Choosing moments to bound the energy of an acyclic C₁₁H₁₃ anion in the Hubbard model

The neutral parent is C₁₁H₁₃, with the SMILES [CH2]C=C(C([CH2])=C)C([CH2])=CC=C. Its 11 carbons, numbered in that order, have one π orbital each, and the 10 bonds are 1–2–3–4–5, 7–8, 9–10–11, 3–7, 4–6 and 7–9. The Hamiltonian is H = −t Σ hᵢⱼ + U Σ nᵢ↑nᵢ↓, where hᵢⱼ = Σσ (c†ᵢσ cⱼσ + h.c.) hops along a bond. Here t = 1 and U = 1, so energies are in units of t.

E₀ is the lowest energy of this finite lattice model with 12 π electrons. Which of nine families of constraints raise a lower bound on it most?

Bounds are rounded outwards (lower ones down, upper ones up). Unless stated otherwise, gaps and percentages come from the printed numbers.

The Hückel levels are ±2.209, ±1.629, ±1.212, ±1 and 0 (three times), so 12 free electrons leave an open shell, with four in the three orbitals at 0, at a total of −12.10. With the interaction, the best determinant found, which breaks spin symmetry with |n↑ − n↓| up to 0.57, gives E₀ ≤ −9.04359, and a Lanczos vector of spin 0 over 213,444 determinants gives E₀ ≤ −9.21723. Their difference, 0.17364, serves as the correlation energy.

A ground state makes the matrix ⟨A†B⟩ positive semidefinite for A, B in any list of operators, and has ⟨A†(Σnᵢ − 12)⟩ = 0, so the least ⟨H⟩ under these conditions is a lower bound. The first list has 1, cᵢσ, nᵢ, nᵢ↑nᵢ↓, cᵢ↑cᵢ↓, the spins Sᵢ and their adjoints. Averaging over spin rotations and the symmetry (5↔6) leaves 341 unknown moments, and the bound is −11.09844. No state has the optimal moments found. They make atom 4 empty, single and double with probabilities p₀ = 0.0000, p₁ = 0.9998 and p₂ = 0.0002, for which Cauchy–Schwarz limits √(⟨h₃₄⟩² + ⟨h₄₅⟩² + ⟨h₄₆⟩²) to √(8p₁)(√p₀ + √p₂) = 0.04, yet they have √(0.843² + 1.261² + 1.261²) = 1.97.

At atom 3 the equations of motion are
  [c₃↑, H] = −c₂↑ − c₄↑ − c₇↑ + n₃↓c₃↑,
  [n₃↓c₃↑, H] = n₃↓c₃↑ − (n₃↓c₂↑ − S⁻₃c₂↓ + c†₂↓c₃↑c₃↓) − (n₃↓c₄↑ − S⁻₃c₄↓ + c†₄↓c₃↑c₃↓) − (n₃↓c₇↑ − S⁻₃c₇↓ + c†₇↓c₃↑c₃↓).
They suggest some of these nine candidates, each taken together with adjoints, spin-rotated images and i ↔ j:
- Hubbard operators: nᵢ↓cᵢ↑ on the 11 atoms
- bond hops: c†ᵢσ cⱼσ′ on the 10 bonds
- spin-dressed electrons: Sᶻᵢcⱼ↑ + S⁻ᵢcⱼ↓ on the 10 bonds
- pair-dressed holes: c†ⱼ↓cᵢ↑cᵢ↓ on the 10 bonds
- exchange operators: Sᵢ·Sⱼ on the 10 bonds
- spin-dressed Hubbard operators: Sᶻᵢ(nⱼ↓ − ½)cⱼ↑ + S⁻ᵢ(nⱼ↑ − ½)cⱼ↓ on the 10 bonds
- distant hops: c†ᵢσ cₖσ′ on the 12 pairs i, k two bonds apart
- two-site density matrices: ρ ⪰ 0 on the 10 bonds
- three-site density matrices: ρ ⪰ 0 on the 12 connected triples

Each round tries every candidate left. The table gives the share of the remaining gap that it closes, and the best is kept. A row ends when its family is kept. Nothing tried in round 6 reaches 2%, so we stop there. Figures for sets whose bounds aren't printed use unrounded values.

candidate | round 1 | round 2 | round 3 | round 4 | round 5 | round 6
Hubbard operators | 77%
bond hops | 65% | 13% | 5% | 3% | 1% | 1%
spin-dressed electrons | 0% | 59%
pair-dressed holes | 53% | 10% | 12% | 20%
exchange operators | 0% | 0% | 0% | 0% | 0% | 0%
spin-dressed Hubbard operators | 0% | 5% | 18% | 15% | 5%
distant hops | 0% | <0.1% | 3% | 0.5% | 0% | 0%
two-site density matrices | 34% | 3% | 4% | 0% | 0% | 0%
three-site density matrices | 65% | 48% | 35%

round | added | moments | largest block | seconds for the kept set | E₀ ≥ | gap/correlation energy
1 | Hubbard operators | 478 | 20 | 0.2 | −9.65698 | 253%
2 | spin-dressed electrons | 907 | 38 | 0.6 | −9.39917 | 105%
3 | three-site density matrices | 1512 | 38 | 2.9 | −9.33466 | 68%
4 | pair-dressed holes | 2032 | 56 | 5.9 | −9.31171 | 54%
5 | spin-dressed Hubbard operators | 2760 | 74 | 11 | −9.30675 | 52%

The spin-dressed electrons work together with the Hubbard operators: they raise the bound by under 0.001 in round 1, but by 0.25781 in round 2. Once the Hubbard operators are in, the gain from bond hops falls from 1.232 to 0.057. Leaving one family out of the final set multiplies its gap by 2.0 (Hubbard operators), 1.89 (spin-dressed electrons), 1.60 (three-site density matrices), 1.11 (pair-dressed holes) and 1.06 (spin-dressed Hubbard operators).

Here are some uncertified moments of the optima found, beside the symmetry-averaged trial state's. Spin correlations are left out where the energy needn't fix them yet.

moment | round 1 | round 2 | round 5 | trial state
⟨n₁⟩ | 1.108 | 1.131 | 1.169 | 1.241
⟨n₂⟩ | 1.036 | 1.048 | 1.042 | 1.048
⟨n₃⟩ | 1.125 | 1.151 | 1.183 | 1.281
⟨n₄⟩ | 1.040 | 1.045 | 1.035 | 1.026
⟨n₅⟩ | 1.116 | 1.084 | 1.075 | 1.076
⟨n₁↑n₁↓⟩ | 0.202 | 0.242 | 0.285 | 0.342
⟨n₂↑n₂↓⟩ | 0.226 | 0.234 | 0.235 | 0.239
⟨n₃↑n₃↓⟩ | 0.219 | 0.276 | 0.308 | 0.390
⟨n₄↑n₄↓⟩ | 0.244 | 0.240 | 0.240 | 0.236
⟨n₅↑n₅↓⟩ | 0.162 | 0.171 | 0.173 | 0.183
⟨h₁₂⟩ | 1.574 | 1.570 | 1.585 | 1.606
⟨h₂₃⟩ | 1.072 | 1.066 | 1.050 | 1.038
⟨h₃₄⟩ | 0.831 | 0.868 | 0.891 | 0.866
⟨h₃₇⟩ | 0.894 | 0.910 | 0.917 | 0.934
⟨h₄₅⟩ | 1.252 | 1.222 | 1.212 | 1.221
⟨S₁·S₂⟩ | – | −0.303 | −0.302 | −0.304
⟨S₂·S₃⟩ | – | −0.139 | −0.126 | −0.114
⟨S₃·S₄⟩ | – | −0.097 | −0.088 | −0.079
⟨S₃·S₇⟩ | – | −0.104 | −0.090 | −0.092

The mean occupations per one-electron orbital, each rounded on its own, are:

level | round 1 | round 2 | round 5 | trial state
−2.209 | 2.000 | 1.994 | 1.994 | 1.992
−1.629 | 1.995 | 1.990 | 1.990 | 1.987
−1.212 | 1.984 | 1.985 | 1.985 | 1.983
−1.000 | 1.978 | 1.980 | 1.978 | 1.979
0.000 | 1.320 | 1.313 | 1.317 | 1.321
1.000 | 0.037 | 0.043 | 0.038 | 0.035
1.212 | 0.024 | 0.033 | 0.031 | 0.032
1.629 | 0.013 | 0.022 | 0.020 | 0.020
2.209 | 0.007 | 0.014 | 0.013 | 0.011

With the multipliers checked in interval arithmetic, the families kept give −9.30675 ≤ E₀ ≤ −9.21723. For other values of U, here is the bracket with the first list and Hubbard operators, and the share of it that one more family closes.

U | 2 | 4 | 8 | 16
E₀ ≤ | −6.741 | −2.747 | 3.146 | 12.402
E₀ ≥ | −7.523 | −3.991 | 1.552 | 10.684
bond hops | 12% | 11% | 6% | 3%
spin-dressed electrons | 54% | 51% | 52% | 56%
pair-dressed holes | 7% | 6% | 5% | 3%
exchange operators | 0% | 0% | 0% | 0%
spin-dressed Hubbard operators | 6% | 9% | 18% | 31%
distant hops | 0% | 0% | 0% | 0%
two-site density matrices | 2% | 10% | 32% | 59%
three-site density matrices | 48% | 53% | 65% | 79%